Bounds on ground-state correlations in the spinless t–V model on the biphenylene network at n = 1/2

Spinless fermions move on an infinite two-dimensional lattice with sites A, B, C, D, E and F in each cell. Each cell's bonds, with the far end's cell offset in brackets, are of four types:
  α (in hexagons): A–B, A–F, C–D, D–E
  β (in hexagons): B–C, E–F
  γ (between hexagons): D–A(1,0)
  δ (between hexagons): B–F(0,1), C–E(0,1)
Each site has three bonds.

  H = Σ_bonds [−t T_ij + V q_i q_j],

with T_ij = c†_i c_j + h.c. and q_i = n_i − ½. Here t = 1 and V = 6. There are n = 1/2 fermions per site, or 3 per cell, and e is the ground-state energy per site. What can be proved about ⟨q(B00) q(C00)⟩ and ⟨T(D00,A10)⟩ and about other local means, in any ground state averaged over the translations and point symmetries of H? Sites are named by position, so B10 is site B of cell (1,0).

Bounds and proved ranges are rounded outwards (lower ends down, upper ends up). Percentages and ratios come from the printed numbers.

Averaging also over the particle–hole symmetry changes none of the means bounded here. The state's expectation values (moments) have the given density, and obey four more kinds of constraint. Minimizing and maximizing a mean over all symmetric moments that do so is a semidefinite program, whose dual certifies the range.

Positivity: ⟨O†O⟩ ≥ 0 for every O on one bond, and for all linear combinations of the following. Operators are taken from windows: those of radius 0 to 4, counted in bonds, around the site B00 hold 1, 4, 9, 17 and 29 sites. The largest supplies c_i. That of radius 3 supplies n_i; c†_i c_j; c_i c_j; q_i c_j. Here a pair i, j is a bond. Adjoints are included. Positivity is also imposed for all O on the sites B00 C00 D00 E00 E01 A10. These involve 692 moments and give e ≥ −2.3849.

Energy: a ground state lies below every trial state. Uncorrelated sites, filled at random, have energy 0. A Hartree–Fock state in a doubled cell (densities that differ by up to 0.96 on equivalent sites) gives e ≤ −2.3719. Separate strips holding 17/18 of the bonds, in matrix-product states of bond dimension 50, give e ≤ −2.2496. So the moments' energy is held below −2.3719.

Stationarity: ⟨[H, O]⟩ = 0 for every number-conserving O. A search among O of low degree gave 21 independent equations with no new moments, raising the bound to −2.3843.

Stability: the state is a ground state of H − μN for some chemical potential μ, so ⟨O†[H − μN, O]⟩ ≥ 0. This is imposed for linear combinations of one-site operators from the window of radius 3. Particle–hole symmetry allows μ = 0, so they may add or remove particles. For Hermitian O it is the sum rule ⟨[O, [H, O]]⟩ ≥ 0:
  O = q(B00) gives ⟨T(A00,B00)⟩ + ⟨T(B00,C00)⟩ + ⟨T(B00,F01)⟩ ≥ 0.

The table has the proved ranges as constraints are added, and then as some are weakened again.
constraints | ⟨q(B00) q(C00)⟩ | ⟨T(D00,A10)⟩ | seconds
single bonds and energy | −0.2500 to 0.2500 | −1.000 to 1.000 | <0.1
positivity and energy | −0.2445 to −0.2192 | 0.021 to 0.334 | 1
+ stationarity | −0.2398 to −0.2240 | 0.101 to 0.237 | 1
+ stability | −0.2398 to −0.2240 | 0.101 to 0.237 | 1
no energy ceiling | −0.2500 to 0.2465 | −0.241 to 1.000 | 1
no energy ceiling and no stability | −0.2500 to 0.2500 | −1.000 to 1.000 | 0.8
For ⟨q(B00) q(C00)⟩, stationarity narrows the range by 38%. With no ceiling it is 31 times as wide. For ⟨T(D00,A10)⟩, stationarity narrows the range by 57%. With no ceiling it is 9.1 times as wide, and there stability cuts 38% of the range.

With all constraints, the proved ranges are these, beside uncertified values.
mean | bonds apart | proved range | best trial state
⟨T(D00,A10)⟩ | 1 | 0.101 to 0.237 | 0.160
⟨T(B00,F01)⟩ | 1 | 0.103 to 0.241 | 0.157
⟨T(B00,C00)⟩ | 1 | 0.103 to 0.243 | 0.157
⟨T(A00,B00)⟩ | 1 | 0.136 to 0.224 | 0.160
⟨q(B00) q(C00)⟩ | 1 | −0.2398 to −0.2240 | −0.2371
⟨q(B00) q(F01)⟩ | 1 | −0.240 to −0.223 | −0.237
⟨q(A00) q(B00)⟩ | 1 | −0.239 to −0.226 | −0.237
⟨q(D00) q(A10)⟩ | 1 | −0.240 to −0.216 | −0.237
⟨q(B00) q(E01)⟩ | 2 | 0.215 to 0.234 | 0.231
⟨q(C00) q(A10)⟩ | 2 | 0.208 to 0.233 | 0.231
⟨q(B00) q(F00)⟩ | 2 | 0.212 to 0.234 | 0.231
⟨q(A00) q(F01)⟩ | 2 | 0.213 to 0.234 | 0.231

The energy itself is known to 0.52% of the 2.3719 gained over the uncorrelated sites: −2.3843 ≤ e ≤ −2.3719.